Building Bazley's bound for ¹A₁, ³A₁ and ³B₂ in He₃⁴⁺ beside a charge −1 (60° rhombus, R = 1.25 bohr)

Two electrons move in the continuum around fixed point charges: He(1), He(2), X and He(3) go round a rhombus of side R, whose angle at He(1) is 60°, where R = 1.25. In atomic units Ĥ = h₁ + h₂ + 1/r₁₂, with h = −∇²/2 − 2/r_He(1) − 2/r_He(2) + 1/r_X − 2/r_He(3). Energies omit the Coulomb energy among the centres, −2·2/1.25 + 3·4/1.25 − 2/2.165 ≈ 5.476. The point group is C2v, with He(1) at (0, 0, 0.93), He(2) at (0, 0.63, −0.15), X at (0, 0, −1.24) and He(3) at (0, −0.63, −0.15). In each of the sectors ¹A₁ (totally symmetric), ³A₁ and ³B₂ (transforming like y), the levels are E₀ ≤ E₁ ≤ …, with each multiplet counted once. Which configurations carry the lower bound on E₀?

Bounds are rounded outwards (lower ones down, upper ones up). Gaps and percentages come from the printed numbers.

The states of h below −1.12 are counted by the eigenvalues above 1 of its Birman–Schwinger kernel. Expanding that in 1540 Sturmians, with a bound on the rest, shows that eigenvalue number 14 is at most 0.949, so there are only 13: 6×a₁ + 3×b₂ + 3×b₁ + a₂. Gaussian orbitals |i⟩ approximate those, and 4×a₁ + 2×b₂ + a₂ + 2×b₁ more, marked °, allow for correlation. Bounds on their residuals prove h ≥ Σ eᵢ|i⟩⟨i| − 1.12(1 − P), where P projects on all 22. These are the main ones used below, with their radius about the centre of |charge|, their mean inverse distance from each kind of centre (which shows where they sit) and their e:

orbital | √⟨r²⟩ | ⟨1/r_He(1)⟩ | ⟨1/r_He(2)⟩ | ⟨1/r_X⟩ | e
1a₁ | 0.900 | 1.50 | 1.26 | 0.64 | −5.299
2a₁ | 1.15 | 1.66 | 1.10 | 0.64 | −3.635
1b₂ | 1.08 | 0.81 | 1.47 | 0.68 | −3.595
3a₁ | 2.1 | 0.71 | 0.58 | 0.42 | −1.963
2b₂ | 2.1 | 0.70 | 0.67 | 0.43 | −1.718
5a₁ | 2.6 | 0.58 | 0.50 | 0.38 | −1.429
3b₂ | 2.6 | 0.46 | 0.51 | 0.44 | −1.340
6a₁ | 2.4 | 0.58 | 0.54 | 0.60 | −1.319
7a₁° | 2.0 | 1.10 | 0.75 | 0.47 | −0.874
4b₂° | 1.9 | 0.89 | 1.18 | 0.53 | −0.640
5b₂° | 2.0 | 0.82 | 1.02 | 0.54 | −0.252
10a₁° | 1.7 | 2.06 | 0.86 | 0.56 | −0.174

Without repulsion a configuration has its bare energy, the sum of its e. A state with an electron outside P is only known to lie above −5.299 − 1.12 = −6.419, a ceiling on every bound from these orbitals. Bazley's projection restores part of the repulsion: by Cauchy–Schwarz, 1/r₁₂ is at least the operator that is (Q r₁₂ Q)⁻¹ on a set Q of configurations and 0 elsewhere, so that replacement lowers every level. A bound is set either by an eigenvalue of the matrix inside Q or by something left outside. Q starts from the lowest configuration. Each later step adds the lowest one outside if that holds the bound down, and otherwise the one that gains most at that step. The first few give a certificate: with their bare energies D on a diagonal and a rounded matrix M ≥ Q r₁₂ Q, completing squares in D + M⁻¹ − x leaves as many negative ones as there are eigenvalues below x. That is done with the exact M⁻¹ and shown rounded, without terms under 0.0005, and rounding M and x can leave it a little below the table's row for the same configurations. The conclusions use each table's last row, and not these short certificates.

¹A₁ has 10·11/2 (a₁⊗a₁) + 5·6/2 (b₂⊗b₂) + 5·6/2 (b₁⊗b₁) + 2·3/2 (a₂⊗a₂) = 88 configurations. From above, 256 correlated Gaussians give −9.4930, which leaves 1.1050 to recover from bare (1a₁)².

added to Q | its bare energy | bound set by | E₀ ≥ | recovered
(1a₁)² | −5.299 − 5.299 = −10.598 | Q's matrix | −9.679 | 83.2%
1a₁ 3a₁ | −5.299 − 1.963 = −7.262 | Q's matrix | −9.655 | 85.3%
1a₁ 7a₁° | −5.299 − 0.874 = −6.173 | Q's matrix | −9.628 | 87.8%
(2a₁)² | −3.635 − 3.635 = −7.270 | Q's matrix | −9.607 | 89.7%
(1b₂)² | −3.595 − 3.595 = −7.190 | Q's matrix | −9.590 | 91.2%
1b₂ 5b₂° | −3.595 − 0.252 = −3.847 | Q's matrix | −9.587 | 91.5%
1b₂ 3b₂ | −3.595 − 1.340 = −4.935 | Q's matrix | −9.584 | 91.8%
all 88 |  | Q's matrix | −9.541 | 95.7%

For the first three, with x = −9.63:

rows of M | rows of M⁻¹, to four decimals | diagonal of D + M⁻¹ − x
1.089  −0.259  −0.177 | 0.9836  0.1706  0.1525 | 0.0156
−0.259  2.041  −0.612 | 0.1706  0.5743  0.2090 | 2.9423
−0.177  −0.612  1.826 | 0.1525  0.2090  0.6325 | 4.0895

The quadratic form is about 4.089(v₃ + 0.037v₁ + 0.051v₂)² + 2.932(v₂ + 0.056v₁)² + 0.0009v₁². Outside Q nothing is below 1a₁ 2a₁ at −8.934, so E₀ ≥ −9.63, against the table's −9.628.

³A₁ has 10·9/2 (a₁⊗a₁) + 5·4/2 (b₂⊗b₂) + 5·4/2 (b₁⊗b₁) + 2·1/2 (a₂⊗a₂) = 66 configurations. From above, 256 correlated Gaussians give −8.1750, which leaves 0.7590 to recover from bare 1a₁ 2a₁.

added to Q | its bare energy | bound set by | E₀ ≥ | recovered
1a₁ 2a₁ | −5.299 − 3.635 = −8.934 | Q's matrix | −8.251 | 90.0%
2a₁ 3a₁ | −3.635 − 1.963 = −5.598 | Q's matrix | −8.241 | 91.3%
2a₁ 7a₁° | −3.635 − 0.874 = −4.509 | Q's matrix | −8.233 | 92.4%
1a₁ 10a₁° | −5.299 − 0.174 = −5.473 | Q's matrix | −8.229 | 92.9%
1a₁ 5a₁ | −5.299 − 1.429 = −6.728 | Q's matrix | −8.224 | 93.5%
1a₁ 6a₁ | −5.299 − 1.319 = −6.618 | Q's matrix | −8.220 | 94.1%
2a₁ 6a₁ | −3.635 − 1.319 = −4.954 | Q's matrix | −8.218 | 94.3%
all 66 |  | Q's matrix | −8.190 | 98.0%

For the first three, with x = −8.234:

rows of M | rows of M⁻¹, to four decimals | diagonal of D + M⁻¹ − x
1.463  −0.222  −0.149 | 0.7055  0.0918  0.0786 | 0.0055
−0.222  2.162  −0.534 | 0.0918  0.5078  0.1452 | 3.1438
−0.149  −0.534  1.962 | 0.0786  0.1452  0.5552 | 4.2802

The quadratic form is about 4.280(v₃ + 0.018v₁ + 0.034v₂)² + 3.139(v₂ + 0.028v₁)² + 0.0015v₁². Outside Q nothing is below 1a₁ 3a₁ at −7.262, so E₀ ≥ −8.234, against the table's −8.233.

³B₂ has 10·5 (a₁⊗b₂) + 5·2 (b₁⊗a₂) = 60 configurations. From above, 256 correlated Gaussians give −8.1496, which leaves 0.7444 to recover from bare 1a₁ 1b₂.

added to Q | its bare energy | bound set by | E₀ ≥ | recovered
1a₁ 1b₂ | −5.299 − 3.595 = −8.894 | Q's matrix | −8.224 | 90.0%
1b₂ 3a₁ | −3.595 − 1.963 = −5.558 | Q's matrix | −8.212 | 91.6%
1b₂ 7a₁° | −3.595 − 0.874 = −4.469 | Q's matrix | −8.202 | 93.0%
1a₁ 3b₂ | −5.299 − 1.340 = −6.639 | Q's matrix | −8.197 | 93.6%
1a₁ 5b₂° | −5.299 − 0.252 = −5.551 | Q's matrix | −8.189 | 94.7%
2a₁ 2b₂ | −3.635 − 1.718 = −5.353 | Q's matrix | −8.187 | 95.0%
2a₁ 4b₂° | −3.635 − 0.640 = −4.275 | Q's matrix | −8.184 | 95.4%
all 60 |  | Q's matrix | −8.164 | 98.1%

For the first three, with x = −8.202:

rows of M | rows of M⁻¹, to four decimals | diagonal of D + M⁻¹ − x
1.493  −0.273  −0.167 | 0.6972  0.1002  0.0813 | 0.0052
−0.273  2.311  −0.508 | 0.1002  0.4719  0.1246 | 3.1159
−0.167  −0.508  2.059 | 0.0813  0.1246  0.5230 | 4.2560

The quadratic form is about 4.256(v₃ + 0.019v₁ + 0.029v₂)² + 3.112(v₂ + 0.031v₁)² + 0.0006v₁². Outside Q nothing is below 2a₁ 1b₂ at −7.230, so E₀ ≥ −8.202.

Taking out of the full Q every configuration with an orbital of one symmetry lowers the bounds by:

orbitals | ¹A₁ | ³A₁ | ³B₂
a₁ | 1.057 (to bare (1a₁)²) | 0.744 (to bare 1a₁ 2a₁) | 0.730 (to bare 1a₁ 1b₂)
b₂ | 0.033 | 0.006 | 0.730 (to bare 1a₁ 1b₂)
b₁ | 0.014 | 0.002 | 0.003
a₂ | 0.001 | under 0.001 | 0.003

The full bounds took 12 s. In the vector that attains each (uncertified), the slack comes from the projected repulsion and from replacing h by e. Those two parts reach from the unrounded bound up to that vector's own true energy, and so need not add up to the gap to the Gaussians' upper bound. That gap is also given relative to the ionization energy (the ion's ground energy, from a separate trial function, less this level's upper bound: −5.298 + 9.493 = 4.195 for ¹A₁, −5.298 + 8.175 = 2.877 for ³A₁, −5.298 + 8.149 = 2.851 for ³B₂).

sector | leading weights | true − projected repulsion | ⟨h₁ + h₂⟩ − bare | gap
¹A₁ | (1a₁)² 0.986, (2a₁)² 0.0040, 1a₁ 3a₁ 0.0039 | 1.0559 − 1.0057 = 0.0502 | 0.0046 | 0.0480 (1.1%)
³A₁ | 1a₁ 2a₁ 0.995, 1a₁ 5a₁ 0.00089, 2a₁ 3a₁ 0.00088 | 0.7411 − 0.7295 = 0.0116 | 0.0040 | 0.0150 (0.52%)
³B₂ | 1a₁ 1b₂ 0.995, 1b₂ 3a₁ 0.0012, 1a₁ 3b₂ 0.0011 | 0.7254 − 0.7148 = 0.0106 | 0.0045 | 0.0144 (0.51%)